One- and two-photon Jaynes–Cummings model with a Kerr term: lowest level of a sector

A doublet (σz = ±1, σ₊ = σ₋† = |↑⟩⟨↓|) couples to an untruncated oscillator a. In units of a's quantum,
H = a†a + 2.5σz + 0.1a†²a² + 0.6(a²σ₊ + a†²σ₋) + 1.5(aσ₊ + a†σ₋).
Enclose the lowest energy E among the states that H connects to |1,↓⟩ (one quantum).

Bounds, which may include a small safety margin, are rounded outwards (lower ones down, upper ones up). Gaps, misses and percentage errors come from the printed numbers.

a²σ₊ annihilates |1,↓⟩, and aσ₊ and a†²σ₋ alternately generate |1,↓⟩, |0,↑⟩, |2,↓⟩, |1,↑⟩, |3,↓⟩, …. In this chain d(n) = ⟨n|H|n⟩ and β(n) = ⟨n−1|H|n⟩², counting sites from 0.
|j+1,↓⟩: d(2j) = (j+1) − 2.5 + 0.1j(j+1) = 0.1j² + 1.1j − 1.5, β(2j) = 0.36j(j+1).
|j,↑⟩: d(2j+1) = 0.1j² + 0.9j + 2.5, β(2j+1) = 2.25(j+1).
Thus d = −1.5, 2.5, −0.3, 3.5, 1.1, 4.7, 2.7, 6.1, … and β = 0, 2.25, 0.72, 4.5, 2.16, 6.75, 4.32, 9, ….

For any weight q > 0, a link can lower the energy by at most qψ(n)² + (β/q)ψ(n−1)², by a completed square. So H ≥ diag R, with R(n) = d(n) − q(n) − β(n+1)/q(n+1) and q(0) = 0. The weights q(2j) = 0.625(j+1) and q(2j+1) = 1.5(j+1) give, for n ≥ 1,
R(2j) = 0.1j² + 1.1j − 1.5 − 0.625(j+1) − 1.5 = 0.1j² + 0.475j − 3.625,
R(2j+1) = 0.1j² + 0.9j + 2.5 − 1.5(j+1) − 0.576(j+1) = 0.1j² − 1.176j + 0.424.
So R = −3, 0.424, −3.05, −0.652, −2.275, … and E ≥ R(2) = −3.05.

Now keep sites 0 to 8 exact. For the tail, q(2j) = 0.64(j+1) and q(2j+1) = 1.25(j+1) give, for n ≥ 1,
R(2j) = 0.1j² + 1.1j − 1.5 − 0.64(j+1) − 1.8 = 0.1j² + 0.46j − 3.94,
R(2j+1) = 0.1j² + 0.9j + 2.5 − 1.25(j+1) − 0.5625(j+1) = 0.1j² − 0.9125j + 0.6875.
Beyond site 8, R(n) ≥ R(11) = −1.375 ≥ x = −2.107, so there the pivots of H − x, eliminated inwards by p(n) = d(n) − x − β(n+1)/p(n+1), are at least q(n). From q(9) = 6.25, rounding down:
p(8): 6.607 − 11.25/6.25 → 4.807
p(7): 8.207 − 7.2/4.807 → 6.709
p(6): 4.807 − 9/6.709 → 3.465
p(5): 6.807 − 4.32/3.465 → 5.56
p(4): 3.207 − 6.75/5.56 → 1.992
p(3): 5.607 − 2.16/1.992 → 4.522
p(2): 1.807 − 4.5/4.522 → 0.811
p(1): 4.607 − 0.72/0.811 → 3.719
p(0): 0.607 − 2.25/3.719 → 0.001
All are positive, so E ≥ −2.107. The state ψ = (50, −20, 21, −10, 7, −3, 2, −1) has Σψ² = 3504 and Σdψ² = −3750 + 1000 − 132.3 + 350 + 53.9 + 42.3 + 10.8 + 6.1 = −2419.2, and the links subtract 2(1000√2.25 + 420√0.72 + 210√4.5 + 70√2.16 + 21√6.75 + 6√4.32 + 2√9) ≥ 4955.5, so ⟨H⟩ ≤ (−2419.2 − 4955.5)/3504 ≤ −2.104.

The coupling lowers the level by S = d(0) − E ≈ 0.605. Each row is a separate certificate, whose pivots keep more digits than the worked ones.
last site kept | lower (pivots) | upper (chain cut there) | gap/S | time
1 | −3.38 (tail) | −1.99 | 2.3 | 3 ms
2 | −2.62 (tail) | −2.04 | 0.96 | 3 ms
4 | −2.121 | −2.095 | 0.043 | 3 ms
7 | −2.10564 | −2.10514 | 8.3e-4 | 4 ms
9 | −2.105400 | −2.105371 | 4.8e-5 | 4 ms
12 | −2.105383290 | −2.105383216 | 1.2e-7 | 4 ms
(tail): set by the least R further out.

The bound −3.05 misses by 156% of S, of which 55% is ⟨R⟩ − R(2) and 45% the dropped squares. Uncertified, ⟨a†a⟩ ≈ 1.05 and ⟨σz⟩ ≈ −0.706.

Second-order perturbation theory about site 0 gives −1.5 − 2.25/4 ≈ −2.0625, which is too high by 7.1% of S. Fourth order adds (2.25/4²)(2.25/4 − 0.72/1.2) ≈ −0.0053, and the sum, −2.0678, is too high by 6.2% of S.

With the couplings scaled by λ, new round weights, and the miss and S taken from each row's upper bound:
λ | bound from the least R | E | its miss/S
0.25 | −1.5938 | [−1.5352, −1.5351] | 167%
0.5 | −1.875 | [−1.642, −1.641] | 166%
1.5 | −5.50 | [−3.51, −3.50] | 100%
2 | −8.70 | [−6.17, −6.16] | 55%
3 | −18.00 | [−14.10, −14.09] | 31%